Elementary eigenfunctions of NHe⁸⁺ at E = −1/2

An electron in ℝ³ has H = −½Δ − 7/r_A − 2/r_B in atomic units, with A and B fixed R apart. In ξ = (r_A+r_B)/R and η = (r_B−r_A)/R, some eigenfunctions are an exponential times a polynomial. At which distances does that happen for axial angular momentum 2 and energy −1/2? Which levels are these, and what bounds follow at other R?

Bounds are rounded outwards (lower ones down, upper ones up). Slacks come from the printed bounds.

Put p = (1/2)R and ψ = (x+iy)²f(ξ)g(η), with AB along z. Then 2r_Ar_B(H + 1/2) acts on fg as X + Y, where
X = −(ξ²−1)∂² − 6ξ∂ + p²(ξ²−1) − 18pξ and Y = −(1−η²)∂² + 6η∂ + p²(1−η²) − 10pη,
the last coefficients being R times the charges' sum 9 and difference 5. A solution needs Xf = αf and Yg = −αg. With s = ξ − 1, X acts as follows on the powers of s that multiply e^(−ps):
1 → −12p − 12ps,
s → −6 + (−8p − 6)s − 10ps²,
s² → −16s + (−4p − 14)s² − 8ps³,
s³ → −30s² − 24s³ − 6ps⁴,
s⁴ → −48s³ + (4p − 36)s⁴ − 4ps⁵,
s⁵ → −70s⁴ + (8p − 50)s⁵ − 2ps⁶,
s⁶ → −96s⁵ + (12p − 66)s⁶.
So it keeps polynomials of degree 6. In w = −η − 1, −Y has the same form, and keeps those of degree 2:
1 → −4p − 4pw,
w → −6 − 6w − 2pw²,
w² → −16w + (4p − 14)w².

The leading minors of α minus the first tridiagonal matrix begin
α + 12p,
α² + 20pα + 6α + 96p²,
α³ + 24pα² + 20α² + 176p²α + 144pα + 84α + 384p³ − 576p²,
α⁴ + 24pα³ + 44α³ + 176p²α² + 480pα² + 564α² + 384p³α − 1152p²α + 2016pα + 2016α − 13824p³ − 13824p².
The leading minors of α minus the second tridiagonal matrix are
α + 4p,
α² + 4pα + 6α,
α³ + 20α² − 16p²α + 84α − 128p².
Eliminating α, the two determinants share a root, for p ≠ 0, exactly when 165888p¹⁰ − 15668352p⁸ + 457493120p⁶ − 4135028400p⁴ + 36543150p² + 9577693125 = 0. That has 4 positive roots. The zeros of f on ξ > 1 and of g on |η| < 1 then say which level it is, by Sturm's theorem, and it is named after its united-atom limit.

p ≈ 1.297, R₀ in [2.5934, 2.5935], α ≈ −15.38: f ≈ (ξ+0.69)(ξ+0.14)(ξ−2.26)(ξ−3.76)(ξ−5.75)(ξ−8.58)e^(−pξ) has 4 nodes and g ≈ (η+0.07)(η−0.60)e^(pη) has 2 nodes, so this is 9gδ.
p ≈ 4.194, R₀ in [8.387, 8.3871], α ≈ 12.02: f ≈ (ξ+0.78)(ξ−1.16)(ξ−1.43)(ξ−1.84)(ξ−2.41)(ξ−3.25)e^(−pξ) has 5 nodes and g ≈ (η+1.82)(η+1.28)e^(pη) has no node, so this is 8dδ.
p ≈ 5.422, R₀ in [10.844, 10.845], α ≈ −7.81: f ≈ (ξ+0.87)(ξ+0.63)(ξ−1.16)(ξ−1.42)(ξ−1.83)(ξ−2.46)e^(−pξ) has 4 nodes and g ≈ (η+1.35)(η−0.78)e^(pη) has one node, so this is 8fδ.
p ≈ 6.869, R₀ in [13.738, 13.739], α ≈ −34.40: f ≈ (ξ+0.92)(ξ+0.76)(ξ+0.51)(ξ−1.16)(ξ−1.44)(ξ−1.90)e^(−pξ) has 3 nodes and g ≈ (η−0.61)(η−0.87)e^(pη) has 2 nodes, so this is 8gδ.

By the virial theorem the product RE falls along a level as R grows. So (−1/2)R₀/R is a lower bound at every R < R₀, and an upper bound at every R > R₀. Here it is beside enclosures from long Laguerre and Legendre series with proved tails, the slack being its distance from their nearer end:
level | R | bound | enclosure | slack/(−E)
9gδ | 2.5 | E ≥ −0.5187 | [−0.5006, −0.5005] | 3.6%
9gδ | 2.7 | E ≤ −0.4802 | [−0.4994, −0.4993] | 3.8%
8dδ | 8 | E ≥ −0.5242 | [−0.5029, −0.5028] | 4.2%
8dδ | 9 | E ≤ −0.4659 | [−0.4959, −0.4958] | 6.0%
8fδ | 10 | E ≥ −0.5423 | [−0.5060, −0.5059] | 7.2%
8fδ | 11 | E ≤ −0.4929 | [−0.4990, −0.4989] | 1.2%
8gδ | 13 | E ≥ −0.5285 | [−0.5050, −0.5049] | 4.7%
8gδ | 15 | E ≤ −0.4579 | [−0.4924, −0.4923] | 7.0%